A lower bound worked in full for H₂AlAsH₂, (4e, 4o)

The model geometry is Cs, with these bond lengths in Å: Al–As 2.46; Al–H1 1.59; Al–H2 1.59; As–H3, As–H4 1.53. Angles: H1–Al–As 121°, H2–Al–As 120°, H3–As–Al 89°. Dihedrals: H1–Al–As–H3 −45°, H2–Al–As–H3 135°. H is the Coulomb Hamiltonian of 4 electrons in the 4 natural orbitals of a ¹A′ CASSCF/cc-pVDZ solution, with 23 inner orbitals (18 a′, 5 a″) kept full.

Orbitals (Cs labels; main atomic weights):
1 (a′): σ(As–H); As 4p 54%, H3/H4 1s 44%
2 (a″): σ(As–H); H3/H4 1s 52%, As 4p 45%
3 (a″): σ*(As–H); As 4p 50%, H3/H4 1s 46%
4 (a′): σ*(As–H); H3/H4 1s 48%, As 4p 35%

With E_pq = Σ_σ a†_pσ a_qσ, and leaving out the constant energy of the nuclei and inner orbitals, H = Σ h_pq E_pq + ½ Σ (pq|rs)(E_pq E_rs − δ_qr E_ps). The integrals below, rounded to whole millihartrees (mEh), define this finite model, whose lower bounds say nothing about the continuum. Those not related to them by permutation symmetry are zero.
h₁₁ = −1583, h₂₂ = −1571, h₃₃ = −1036, h₄₄ = −1026, h₁₄ = 12, h₂₃ = −67
(11|11) = 405, (22|22) = 408, (33|33) = 397, (44|44) = 450, (11|22) = 389, (11|33) = 374, (11|44) = 413, (22|33) = 389, (22|44) = 408, (33|44) = 398
(12|12) = 102, (13|13) = 61, (14|14) = 75, (23|23) = 84, (24|24) = 72, (34|34) = 104
(11|14) = −13, (11|23) = 47, (12|13) = 67, (12|24) = −70, (12|34) = −95, (13|24) = −63, (13|34) = −72, (14|22) = −36, (14|23) = −62, (14|33) = −33, (14|44) = −32, (22|23) = 40, (23|33) = 29, (23|44) = 64, (24|34) = 78

Enclose its lowest singlet energy E by a trial state and a certificate short enough to check.

Energy bounds are rounded outwards (lower ones down, upper ones up), and floors on eigenvalues and the certificate's constant are rounded down. Gaps come from the printed energies.

The determinant Φ with occupations |2200⟩ has E₀ = 2h₁₁ + 2h₂₂ + (11|11) + (22|22) + 4(11|22) − 2(12|12) = −4143. These orthogonal functions have its spin:
E₃₂²Φ/2, with coupling to Φ (23|23) = 84, lies −2h₂₂ + 2h₃₃ − (22|22) + (33|33) − 4(11|22) + 4(11|33) + 2(12|12) − 2(13|13) = 1081 above it
E₃₁E₄₂Φ, with squared norm 4 and coupling to Φ 4(13|24) − 2(14|23) = −128
E₄₁²Φ/2, with coupling to Φ (14|14) = 75
E₄₂²Φ/2, with coupling to Φ (24|24) = 72
E₃₁²Φ/2, with coupling to Φ (13|13) = 61
On Φ and these, H − E₀ has the lower triangle [0; 84, 1081; −128, 314, 4994; 75, 0, 314, 1295; 72, 104, −62, 102, 1282; 61, 102, −62, 104, 0, 1122]. The coefficients 1, −0.08, 0.03, −0.06, −0.04, −0.04 give E ≤ −4143 − 20.8714/1.0168 ≤ −4163.52. Full CI, which is numerically exact, gives E ≤ −4175.735, so the correlation energy E₀ − E is 32.735 mEh.

On 4 electrons, H is a sum over pairs of K = (h + h′)/3 + v, where h and h′ act on the pair's two electrons and v is their repulsion. A singlet has on average 3 singlet and 3 triplet pairs. Each costs at least K's lowest eigenvalue for its spin (the D condition). The normalized pair 11 has 2×(−1583)/3 + 405 = −650.3, and 12 has (−1583 − 1571)/3 + 389 ± 102. Here are K's blocks, as rounded lower triangles, each with a floor on its eigenvalues that was proved by exact elimination.
Singlet 11, 14, 22, 23, 33, 44: [−650.3; −12.7, −381.7; 102.0, −99.0, −639.3; 94.8, −158.0, 25.0, −396.0; 61.0, −101.8, 84.0, 9.4, −293.7; 75.0, −39.6, 72.0, 110.3, 104.0, −234.0] ≥ −774.4
Singlet 12, 13, 24, 34: [−560.3; 91.7, −438.0; −102.0, −157.0, −385.7; −125.0, −101.0, 119.7, −185.3] ≥ −623.5
Triplet 12, 13, 24, 34: [−764.3; −42.3, −560.0; −38.0, −33.0, −529.7; −1.0, −43.0, −36.3, −393.3] ≥ −781.2
Triplet 14, 23: [−531.7; −32.0, −564.0] ≥ −583.7
So E ≥ −3×774.4 − 3×781.2 = −4666.8, a gap of 1500% of the correlation energy.

Holes give the Q condition. The full shell has the Fock elements F₁₁ = −1583 + 405 + 2×389 − 102 + 2×374 − 61 + 2×413 − 75 = 936, F₂₂ = −1571 + 408 + 2×389 − 102 + 2×389 − 84 + 2×408 − 72 = 951, F₃₃ = −1036 + 397 + 2×374 − 61 + 2×389 − 84 + 2×398 − 104 = 1434, F₄₄ = −1026 + 450 + 2×413 − 75 + 2×408 − 72 + 2×398 − 104 = 1611, F₁₄ = −29 and F₂₃ = 79, and the energy tr(h + F) = −284. Its 4 holes have −F for h and the same repulsion, and form 3 singlet and 3 triplet pairs.
Singlet 11, 14, 22, 23, 33, 44: [−219.0; −4.7, −361.0; 102.0, −99.0, −226.0; 94.8, −158.0, 19.3, −322.0; 61.0, −101.8, 84.0, 3.8, −559.0; 75.0, −31.6, 72.0, 110.3, 104.0, −624.0] ≥ −734.8
Singlet 12, 13, 24, 34: [−138.0; 87.7, −355.0; −96.3, −157.0, −374.0; −125.0, −95.3, 115.7, −513.0] ≥ −589.0
Triplet 12, 13, 24, 34: [−342.0; −46.3, −477.0; −43.7, −33.0, −518.0; −1.0, −48.7, −40.3, −721.0] ≥ −740.9
Triplet 14, 23: [−511.0; −32.0, −490.0] ≥ −534.2
So E ≥ −284 − 3×734.8 − 3×740.9 = −4711.1, a gap of 1635%.

Subtracting squares first does better. Let γ_pq = ⟨E_pq⟩ and Γ_pq,rs = Σ_στ ⟨a†_pσ a†_qτ a_sτ a_rσ⟩ = Γ_qp,sr = Γ_rs,pq in a real state, so that ⟨H⟩ = Σ h_pq γ_pq + ½ Σ (pr|qs) Γ_pq,rs. ‖B‖² is ⟨B†B⟩ summed over any spin components, P†_pq = a†_p↑a†_q↓ + a†_q↑a†_p↓ (one term if p = q), and σ_pq = a†_p σ a_q with Pauli's matrices.
s₁ = ‖P†₁₂ + 0.94P†₁₃ − 0.8P†₂₄ − 0.11P†₃₄‖² = 5.0714 − 1.8836γ₁₁ − 1.64γ₂₂ − 0.8957γ₃₃ − 0.6521γ₄₄ + 1.8068γ₁₄ − 2.056γ₂₃ + Γ₁₂,₁₂ + Γ₁₂,₂₁ + 0.8836Γ₁₃,₁₃ + 0.8836Γ₁₃,₃₁ + 0.64Γ₂₄,₂₄ + 0.64Γ₂₄,₄₂ + 0.0121Γ₃₄,₃₄ + 0.0121Γ₃₄,₄₃ + 1.88Γ₁₂,₁₃ − 1.6Γ₁₂,₂₄ + 1.88Γ₁₂,₃₁ − 0.22Γ₁₂,₃₄ − 1.6Γ₁₂,₄₂ − 0.22Γ₁₂,₄₃ − 1.504Γ₁₃,₂₄ − 0.2068Γ₁₃,₃₄ − 1.504Γ₁₃,₄₂ − 0.2068Γ₁₃,₄₃ + 0.176Γ₂₄,₃₄ + 0.176Γ₂₄,₄₃
s₂ = ‖P†₂₂ + 0.97P†₁₁ + 0.14P†₄₄ + 0.13P†₃₃‖² = 1.9774 − 0.9409γ₁₁ − γ₂₂ − 0.0169γ₃₃ − 0.0196γ₄₄ + 0.47045Γ₁₁,₁₁ + 0.5Γ₂₂,₂₂ + 0.00845Γ₃₃,₃₃ + 0.0098Γ₄₄,₄₄ + 0.97Γ₁₁,₂₂ + 0.1261Γ₁₁,₃₃ + 0.1358Γ₁₁,₄₄ + 0.13Γ₂₂,₃₃ + 0.14Γ₂₂,₄₄ + 0.0182Γ₃₃,₄₄
s₃ = ‖P†₁₄ − 0.87P†₂₃ − 0.67P†₂₂ − 0.08P†₃₃‖² = 3.9691 − γ₁₁ − 1.2058γ₂₂ − 0.7633γ₃₃ − γ₄₄ − 1.305γ₂₃ + Γ₁₄,₁₄ + Γ₁₄,₄₁ + 0.22445Γ₂₂,₂₂ + 0.7569Γ₂₃,₂₃ + 0.7569Γ₂₃,₃₂ + 0.0032Γ₃₃,₃₃ − 1.34Γ₁₄,₂₂ − 1.74Γ₁₄,₂₃ − 1.74Γ₁₄,₃₂ − 0.16Γ₁₄,₃₃ + 1.1658Γ₂₂,₂₃ + 0.0536Γ₂₂,₃₃ + 0.1392Γ₂₃,₃₃
s₄ = ‖P†₂₃ − 0.67P†₁₄ + 0.62P†₁₁ + 0.08P†₄₄‖² = 3.2886 − 0.8333γ₁₁ − γ₂₂ − γ₃₃ − 0.4553γ₄₄ + 0.938γ₁₄ + 0.1922Γ₁₁,₁₁ + 0.4489Γ₁₄,₁₄ + 0.4489Γ₁₄,₄₁ + Γ₂₃,₂₃ + Γ₂₃,₃₂ + 0.0032Γ₄₄,₄₄ − 0.8308Γ₁₁,₁₄ + 1.24Γ₁₁,₂₃ + 0.0496Γ₁₁,₄₄ − 1.34Γ₁₄,₂₃ − 1.34Γ₁₄,₃₂ − 0.1072Γ₁₄,₄₄ + 0.16Γ₂₃,₄₄
s₅ = ‖P†₁₂ − 0.85P†₁₃ + 0.26P†₂₄ − 0.1P†₃₄‖² = 3.6002 − 1.7225γ₁₁ − 1.0676γ₂₂ − 0.7325γ₃₃ − 0.0776γ₄₄ − 0.69γ₁₄ + 1.752γ₂₃ + Γ₁₂,₁₂ + Γ₁₂,₂₁ + 0.7225Γ₁₃,₁₃ + 0.7225Γ₁₃,₃₁ + 0.0676Γ₂₄,₂₄ + 0.0676Γ₂₄,₄₂ + 0.01Γ₃₄,₃₄ + 0.01Γ₃₄,₄₃ − 1.7Γ₁₂,₁₃ + 0.52Γ₁₂,₂₄ − 1.7Γ₁₂,₃₁ − 0.2Γ₁₂,₃₄ + 0.52Γ₁₂,₄₂ − 0.2Γ₁₂,₄₃ − 0.442Γ₁₃,₂₄ + 0.17Γ₁₃,₃₄ − 0.442Γ₁₃,₄₂ + 0.17Γ₁₃,₄₃ − 0.052Γ₂₄,₃₄ − 0.052Γ₂₄,₄₃
s₆ = ‖σ₂₃ − 0.85σ₁₄ − 0.13σ₃₂ + 0.11σ₄₁‖² = 0.0363γ₁₁ + 0.0507γ₂₂ + 3γ₃₃ + 2.1675γ₄₄ − 1.4692Γ₁₄,₁₄ − 0.7346Γ₁₄,₄₁ − 2.0338Γ₂₃,₂₃ − 1.0169Γ₂₃,₃₂ + 0.561Γ₁₁,₄₄ − 0.882Γ₁₂,₃₄ − 0.441Γ₁₂,₄₃ + 3.4572Γ₁₃,₂₄ + 1.7286Γ₁₃,₄₂ + 0.78Γ₂₂,₃₃
s₇ = ‖σ₂₄ − 0.95σ₁₃ − 0.12σ₄₂ + 0.11σ₃₁‖² = 0.0363γ₁₁ + 0.0432γ₂₂ + 2.7075γ₃₃ + 3γ₄₄ − 1.8292Γ₁₃,₁₃ − 0.9146Γ₁₃,₃₁ − 2.0288Γ₂₄,₂₄ − 1.0144Γ₂₄,₄₂ + 0.627Γ₁₁,₃₃ − 0.448Γ₁₂,₃₄ − 0.896Γ₁₂,₄₃ + 3.8528Γ₁₄,₂₃ + 1.9264Γ₁₄,₃₂ + 0.72Γ₂₂,₄₄
s₈ = ‖P†₁₄ + 0.69P†₂₃ − 0.04P†₁₁ − 0.02P†₄₄‖² = 2.9542 − 1.0016γ₁₁ − 0.4761γ₂₂ − 0.4761γ₃₃ − 1.0004γ₄₄ + 0.12γ₁₄ + 0.0008Γ₁₁,₁₁ + Γ₁₄,₁₄ + Γ₁₄,₄₁ + 0.4761Γ₂₃,₂₃ + 0.4761Γ₂₃,₃₂ + 0.0002Γ₄₄,₄₄ − 0.08Γ₁₁,₁₄ − 0.0552Γ₁₁,₂₃ + 0.0008Γ₁₁,₄₄ + 1.38Γ₁₄,₂₃ + 1.38Γ₁₄,₃₂ − 0.04Γ₁₄,₄₄ − 0.0276Γ₂₃,₄₄
s₉ = ‖P†₂₄ + 0.59P†₁₃ + 0.24P†₁₂ − 0.03P†₃₄‖² = 2.8132 − 0.4057γ₁₁ − 1.0576γ₂₂ − 0.349γ₃₃ − 1.0009γ₄₄ − 0.4446γ₁₄ − 0.2232γ₂₃ + 0.0576Γ₁₂,₁₂ + 0.0576Γ₁₂,₂₁ + 0.3481Γ₁₃,₁₃ + 0.3481Γ₁₃,₃₁ + Γ₂₄,₂₄ + Γ₂₄,₄₂ + 0.0009Γ₃₄,₃₄ + 0.0009Γ₃₄,₄₃ + 0.2832Γ₁₂,₁₃ + 0.48Γ₁₂,₂₄ + 0.2832Γ₁₂,₃₁ − 0.0144Γ₁₂,₃₄ + 0.48Γ₁₂,₄₂ − 0.0144Γ₁₂,₄₃ + 1.18Γ₁₃,₂₄ − 0.0354Γ₁₃,₃₄ + 1.18Γ₁₃,₄₂ − 0.0354Γ₁₃,₄₃ − 0.06Γ₂₄,₃₄ − 0.06Γ₂₄,₄₃

In ⟨H⟩ − 86.8s₁ − 103s₂ − 90s₃ − 93s₄ − 24.7s₅ − 61s₆ − 54.9s₇ − 5s₈ − s₉, these coefficients change:
constant: −5.0714×86.8 − 1.9774×103 − 3.9691×90 − 3.2886×93 − 3.6002×24.7 − 2.9542×5 − 2.8132×1 ≥ −1413.44
γ₁₁: −1583 + 1.8836×86.8 + 0.9409×103 + 90 + 0.8333×93 + 1.7225×24.7 − 0.0363×61 − 0.0363×54.9 + 1.0016×5 + 0.4057×1 ≈ −1111.34
γ₂₂: −1571 + 1.64×86.8 + 103 + 1.2058×90 + 93 + 1.0676×24.7 − 0.0507×61 − 0.0432×54.9 + 0.4761×5 + 1.0576×1 ≈ −1099.78
γ₃₃: −1036 + 0.8957×86.8 + 0.0169×103 + 0.7633×90 + 93 + 0.7325×24.7 − 3×61 − 2.7075×54.9 + 0.4761×5 + 0.349×1 ≈ −1105.64
γ₄₄: −1026 + 0.6521×86.8 + 0.0196×103 + 90 + 0.4553×93 + 0.0776×24.7 − 2.1675×61 − 3×54.9 + 1.0004×5 + 1.0009×1 ≈ −1124.03
γ₁₄: 24 − 1.8068×86.8 − 0.938×93 + 0.69×24.7 − 0.12×5 + 0.4446×1 ≈ −203.18
γ₂₃: −134 + 2.056×86.8 + 1.305×90 − 1.752×24.7 + 0.2232×1 ≈ 118.86
Γ₁₁,₁₁: 202.5 − 0.47045×103 − 0.1922×93 − 0.0008×5 ≈ 136.17
Γ₁₂,₁₂: 389 − 86.8 − 24.7 − 0.0576×1 ≈ 277.44
Γ₁₂,₂₁: 102 − 86.8 − 24.7 − 0.0576×1 ≈ −9.56
Γ₁₃,₁₃: 374 − 0.8836×86.8 − 0.7225×24.7 + 1.8292×54.9 − 0.3481×1 ≈ 379.53
Γ₁₃,₃₁: 61 − 0.8836×86.8 − 0.7225×24.7 + 0.9146×54.9 − 0.3481×1 ≈ 16.32
Γ₁₄,₁₄: 413 − 90 − 0.4489×93 + 1.4692×61 − 5 ≈ 365.87
Γ₁₄,₄₁: 75 − 90 − 0.4489×93 + 0.7346×61 − 5 ≈ −16.94
Γ₂₂,₂₂: 204 − 0.5×103 − 0.22445×90 ≈ 132.3
Γ₂₃,₂₃: 389 − 0.7569×90 − 93 + 2.0338×61 − 0.4761×5 ≈ 349.56
Γ₂₃,₃₂: 84 − 0.7569×90 − 93 + 1.0169×61 − 0.4761×5 ≈ −17.47
Γ₂₄,₂₄: 408 − 0.64×86.8 − 0.0676×24.7 + 2.0288×54.9 − 1 ≈ 461.16
Γ₂₄,₄₂: 72 − 0.64×86.8 − 0.0676×24.7 + 1.0144×54.9 − 1 ≈ 69.47
Γ₃₃,₃₃: 198.5 − 0.00845×103 − 0.0032×90 ≈ 197.34
Γ₃₄,₃₄: 398 − 0.0121×86.8 − 0.01×24.7 − 0.0009×1 ≈ 396.7
Γ₃₄,₄₃: 104 − 0.0121×86.8 − 0.01×24.7 − 0.0009×1 ≈ 102.7
Γ₄₄,₄₄: 225 − 0.0098×103 − 0.0032×93 − 0.0002×5 ≈ 223.69
Γ₁₁,₁₄: −26 + 0.8308×93 + 0.08×5 ≈ 51.66
Γ₁₁,₂₂: 102 − 0.97×103 = 2.09
Γ₁₁,₂₃: 134 − 1.24×93 + 0.0552×5 ≈ 18.96
Γ₁₁,₃₃: 61 − 0.1261×103 − 0.627×54.9 ≈ 13.59
Γ₁₁,₄₄: 75 − 0.1358×103 − 0.0496×93 − 0.561×61 − 0.0008×5 ≈ 22.17
Γ₁₂,₁₃: 94 − 1.88×86.8 + 1.7×24.7 − 0.2832×1 ≈ −27.48
Γ₁₂,₂₄: −140 + 1.6×86.8 − 0.52×24.7 − 0.48×1 ≈ −14.44
Γ₁₂,₃₁: 134 − 1.88×86.8 + 1.7×24.7 − 0.2832×1 ≈ 12.52
Γ₁₂,₃₄: −126 + 0.22×86.8 + 0.2×24.7 + 0.882×61 + 0.448×54.9 + 0.0144×1 ≈ −23.55
Γ₁₂,₄₂: −72 + 1.6×86.8 − 0.52×24.7 − 0.48×1 ≈ 53.56
Γ₁₂,₄₃: −124 + 0.22×86.8 + 0.2×24.7 + 0.441×61 + 0.896×54.9 + 0.0144×1 ≈ −23.86
Γ₁₃,₂₄: −190 + 1.504×86.8 + 0.442×24.7 − 3.4572×61 − 1.18×1 ≈ −260.6
Γ₁₃,₃₄: −144 + 0.2068×86.8 − 0.17×24.7 + 0.0354×1 ≈ −130.21
Γ₁₃,₄₂: −124 + 1.504×86.8 + 0.442×24.7 − 1.7286×61 − 1.18×1 = −89.16
Γ₁₃,₄₃: −66 + 0.2068×86.8 − 0.17×24.7 + 0.0354×1 ≈ −52.21
Γ₁₄,₂₂: −140 + 1.34×90 = −19.4
Γ₁₄,₂₃: −190 + 1.74×90 + 1.34×93 − 3.8528×54.9 − 1.38×5 ≈ −127.2
Γ₁₄,₃₂: −126 + 1.74×90 + 1.34×93 − 1.9264×54.9 − 1.38×5 ≈ 42.56
Γ₁₄,₃₃: −144 + 0.16×90 = −129.6
Γ₁₄,₄₄: −64 + 0.1072×93 + 0.04×5 ≈ −53.83
Γ₂₂,₂₃: 80 − 1.1658×90 ≈ −24.92
Γ₂₂,₃₃: 84 − 0.13×103 − 0.0536×90 − 0.78×61 ≈ 18.21
Γ₂₂,₄₄: 72 − 0.14×103 − 0.72×54.9 ≈ 18.05
Γ₂₃,₃₃: 58 − 0.1392×90 ≈ 45.47
Γ₂₃,₄₄: 156 − 0.16×93 + 0.0276×5 ≈ 141.26
Γ₂₄,₃₄: 128 − 0.176×86.8 + 0.052×24.7 + 0.06×1 ≈ 114.07
Γ₂₄,₄₃: 156 − 0.176×86.8 + 0.052×24.7 + 0.06×1 ≈ 142.07
Γ₃₃,₄₄: 104 − 0.0182×103 ≈ 102.13
Sharing each, unrounded, among its equal moments gives new integrals, and a new K.
Singlet 11, 14, 22, 23, 33, 44: [−468.56; −11.36, −396.19; 2.09, −13.72, −468.59; 13.40, −42.32, 10.39, −403.05; 13.59, −91.64, 18.21, 60.17, −342.41; 22.17, −85.95, 18.05, 99.88, 102.13, −301.97] ≥ −471.74
Singlet 12, 13, 24, 34: [−469.16; 12.33, −343.14; −14.31, −174.88, −210.64; −23.71, −125.08, 147.88, −243.82] ≥ −471.64
Triplet 12, 13, 24, 34: [−450.04; −0.19, −375.78; −0.14, −85.72, −349.58; 0.15, −5.14, 5.81, −449.22] ≥ −450.14
Triplet 14, 23: [−362.31; −84.88, −368.11] ≥ −450.15
So E ≥ −1413.44 − 3×471.74 − 3×450.15 = −4179.11, a gap of 10%, and with the short trial state −4179.11 ≤ E ≤ −4163.52.

What each square buys, with the weights optimized afresh each time:
square | E ≥ with those up to it | E ≥ with all but it
s₁ | −4421 | −4400
s₂ | −4285.8 | −4371.0
s₃ | −4264.4 | −4239.7
s₄ | −4250.4 | −4228.0
s₅ | −4223.3 | −4222.1
s₆ | −4207.0 | −4213.0
s₇ | −4179.7 | −4207.0
s₈ | −4178.2 | −4179.7
s₉ | −4178.2 | −4178.2

A semidefinite program over all squares of aa, a†a† and a†a (DQG) certifies −4176.300 (a gap of 1.7%, in 0.07 s). Adding T1 and T2′, the sums of two squares of cubic operators whose three-electron terms cancel, gives −4175.736 (exact but for rounding).